Choosing moments to bound the energy of an acyclic C₁₄H₁₆ hydrocarbon in the Pariser–Parr–Pople model

The molecule is C₁₄H₁₆, with the SMILES C=CC=CC(C=C)=CC=CC(=C)C=C. Its 14 carbons, numbered in that order, have one π orbital each, and the 13 bonds are 1–2–…–7, 8–9–10–11–12, 13–14, 5–8 and 11–13. The Hamiltonian is H = −Σ tᵢⱼhᵢⱼ + U Σ nᵢ↑nᵢ↓ + Σ Vᵢⱼ(nᵢ − 1)(nⱼ − 1), where hᵢⱼ = Σσ (c†ᵢσ cⱼσ + h.c.) hops along a bond. The hopping tᵢⱼ is 2.2 eV on 2–3, 4–5, 5–6, 8–9, 10–11 and 11–13, and 2.6 eV on the other bonds, with U = 11.26 eV. The geometry is idealized as flat, with bonds of 1.4 Å and 120° angles; 1–2–3–4, 2–3–4–5, 3–4–5–6, 8–5–6–7, 4–5–8–9, 5–8–9–10, 8–9–10–11, 9–10–11–13 and 10–11–13–14 are trans. The last sum has each pair of atoms once. At r Å apart, Vᵢⱼ is Ohno's form U/√(1 + (Ur/14.4)²) rounded to 0.01 eV, which at the shortest distances gives 7.59 eV at 1.40 Å, 5.25 eV at 2.425 Å and 4.68 eV at 2.80 Å.

E₀ is the lowest energy of this finite lattice model with 14 π electrons. Which of 10 families of constraints raise a lower bound on it most cheaply?

Bounds are rounded outwards (lower ones down, upper ones up), and in the table of candidates, shares between 1.5% and 2% are rounded down. Unless stated otherwise, gaps and percentages come from the printed numbers.

The Hückel levels are ±4.994, ±4.532, ±3.701, ±2.961, ±2.125, ±1.779 and ±0.857 eV, so 14 free electrons close a shell below a gap of 1.714 eV, at a total of −41.90 eV. With the interaction, the best determinant found, which breaks spin symmetry with |n↑ − n↓| up to 0.26, gives E₀ ≤ −27.779 eV, and a matrix-product state of bond dimension 200 gives E₀ ≤ −30.004 eV. Their difference, 2.225 eV, serves as the correlation energy.

A ground state makes the matrix ⟨A†B⟩ positive semidefinite for A, B in any list of operators, and has ⟨A†(Σnᵢ − 14)⟩ = 0, so the least ⟨H⟩ under these conditions is a lower bound. The first list has 1, cᵢσ, nᵢ, nᵢ↑nᵢ↓, cᵢ↑cᵢ↓, the spins Sᵢ and their adjoints. Averaging over spin rotations and particle–hole conjugation leaves 427 unknown moments, and the bound is −41.898 eV, which up to rounding is no better than dropping the interaction. No state has the optimal moments found. They make atom 13 empty, single and double with probabilities p₀ = 0.000, p₁ = 1.000 and p₂ = 0.000, for which Cauchy–Schwarz limits √(⟨h₁₁,₁₃⟩² + ⟨h₁₃,₁₄⟩²) to √(8p₁)(√p₀ + √p₂) = 0.00, yet they have √(0.719² + 1.862²) = 2.00.

At atom 5 the equations of motion are
  [c₅↑, H] = −2.2c₄↑ − 2.2c₆↑ − 2.6c₈↑ + 11.26n₅↓c₅↑ + φc₅↑,
  [n₅↓c₅↑, H] = 11.26n₅↓c₅↑ + φn₅↓c₅↑ − 2.2(n₅↓c₄↑ − S⁻₅c₄↓ + c†₄↓c₅↑c₅↓) − 2.2(n₅↓c₆↑ − S⁻₅c₆↓ + c†₆↓c₅↑c₅↓) − 2.6(n₅↓c₈↑ − S⁻₅c₈↓ + c†₈↓c₅↑c₅↓),
where φ = 7.59(n₄ − 1) + 7.59(n₆ − 1) + 7.59(n₈ − 1) + 5.25(n₃ − 1) + … is the potential of the other atoms.
They suggest some of these 10 candidates, each taken together with adjoints, spin-rotated images and i ↔ j:
- Hubbard operators: nᵢ↓cᵢ↑ on the 14 atoms
- hops: Σσ c†ᵢσ cⱼσ on the 13 bonds
- triplet pairs: cᵢ↑cⱼ↑ on the 13 bonds
- spin-dressed electrons: Sᶻᵢcⱼ↑ + S⁻ᵢcⱼ↓ on the 13 bonds
- pair-dressed holes: c†ⱼ↓cᵢ↑cᵢ↓ on the 13 bonds
- exchange operators: Sᵢ·Sⱼ on the 13 bonds
- distant spin dressings: Sᶻᵢcₖ↑ + S⁻ᵢcₖ↓ on the 14 pairs i, k two bonds apart
- distant pair dressings: c†ₖ↓cᵢ↑cᵢ↓ on the 14 pairs i, k two bonds apart
- three-site density matrices: ρ ⪰ 0 on the 14 connected triples
- stationarity conditions: ⟨[H, A†B]⟩ = 0, true of any eigenstate, for A and B of the form cᵢ↑ or nᵢ↓cᵢ↑

Each round tries every candidate left. The table gives the share of the remaining gap that it closes, and in brackets the moments that it adds. Of those that close at least 2% and a third of the round's largest share, the best per added moment is kept. A row ends when its family is kept. We stop after six rounds. Figures for sets whose bounds aren't printed use unrounded values.

candidate | round 1 | round 2 | round 3 | round 4 | round 5 | round 6
Hubbard operators | 60% (133)
hops | 54% (312) | 34% (312)
triplet pairs | 0% (78) | 0% (78) | 0% (78) | 0% (64) | 0% (64) | 0% (64)
spin-dressed electrons | 0% (311) | 7% (454) | 36% (454) | 48% (384)
pair-dressed holes | 42% (284) | 1.9% (440) | 22% (426) | 5% (384) | 18% (640)
exchange operators | 0% (234) | 0% (234) | 3% (390) | 2% (320) | 0.1% (320) | 0% (320)
distant spin dressings | 0% (342) | 7% (510) | 21% (510) | 10% (482) | 5% (790) | 10% (1042)
distant pair dressings | 0% (360) | 10% (528) | 9% (528) | 2% (500) | 8% (780) | 8% (1060)
three-site density matrices | 68% (517) | 43% (476) | 70% (420)
stationarity conditions | 0% (182) | 0% (182) | 0% (182) | 0% (182) | 0% (182) | 0% (182)

round | added | moments | largest block | seconds for the kept set | E₀ ≥ | gap/correlation energy
1 | Hubbard operators | 560 | 28 | 0.2 | −34.716 | 212%
2 | hops | 872 | 28 | 0.7 | −33.109 | 140%
3 | three-site density matrices | 1292 | 28 | 2.4 | −30.947 | 42%
4 | spin-dressed electrons | 1676 | 54 | 4.9 | −30.496 | 22%
5 | pair-dressed holes | 2316 | 80 | 7.3 | −30.407 | 18%
6 | distant spin dressings | 3358 | 108 | 23 | −30.366 | 16%

The spin-dressed electrons work together with the hops: they raise the bound by 0.337 eV in round 2, but by 1.107 eV in round 3. Once the Hubbard operators are in, the gain from pair-dressed holes falls from 4.975 eV to 0.092 eV. Leaving one family out of the final set multiplies its gap by 1.16 (Hubbard operators), 5.4 (hops), 1.26 (three-site density matrices), 2.1 (spin-dressed electrons), 1.29 (pair-dressed holes) and 1.11 (distant spin dressings).

Here are some uncertified moments of the optima found, beside the trial state's. Some spin correlations are left out.

moment | round 1 | round 2 | round 6 | trial state
⟨n₁↑n₁↓⟩ | 0.139 | 0.142 | 0.162 | 0.164
⟨n₂↑n₂↓⟩ | 0.200 | 0.191 | 0.180 | 0.182
⟨n₃↑n₃↓⟩ | 0.194 | 0.185 | 0.181 | 0.182
⟨n₄↑n₄↓⟩ | 0.186 | 0.184 | 0.181 | 0.182
⟨n₅↑n₅↓⟩ | 0.218 | 0.209 | 0.194 | 0.194
⟨n₆↑n₆↓⟩ | 0.198 | 0.192 | 0.181 | 0.182
⟨n₇↑n₇↓⟩ | 0.152 | 0.152 | 0.165 | 0.165
⟨h₁₂⟩ | 1.652 | 1.658 | 1.736 | 1.767
⟨h₂₃⟩ | 0.944 | 0.939 | 0.718 | 0.666
⟨h₃₄⟩ | 1.532 | 1.516 | 1.619 | 1.662
⟨h₄₅⟩ | 0.913 | 0.927 | 0.761 | 0.685
⟨h₅₆⟩ | 0.842 | 0.861 | 0.676 | 0.628
⟨h₅₈⟩ | 1.351 | 1.335 | 1.491 | 1.549
⟨h₆₇⟩ | 1.713 | 1.696 | 1.754 | 1.779
⟨S₁·S₂⟩ | – | – | −0.433 | −0.443
⟨S₂·S₃⟩ | – | – | −0.096 | −0.073
⟨S₃·S₄⟩ | – | – | −0.383 | −0.391
⟨S₄·S₅⟩ | – | – | −0.104 | −0.074
⟨S₅·S₆⟩ | – | – | −0.077 | −0.063
⟨S₅·S₈⟩ | – | – | −0.330 | −0.343

With the multipliers checked in interval arithmetic, the families kept give −30.366 ≤ E₀ ≤ −30.004 eV.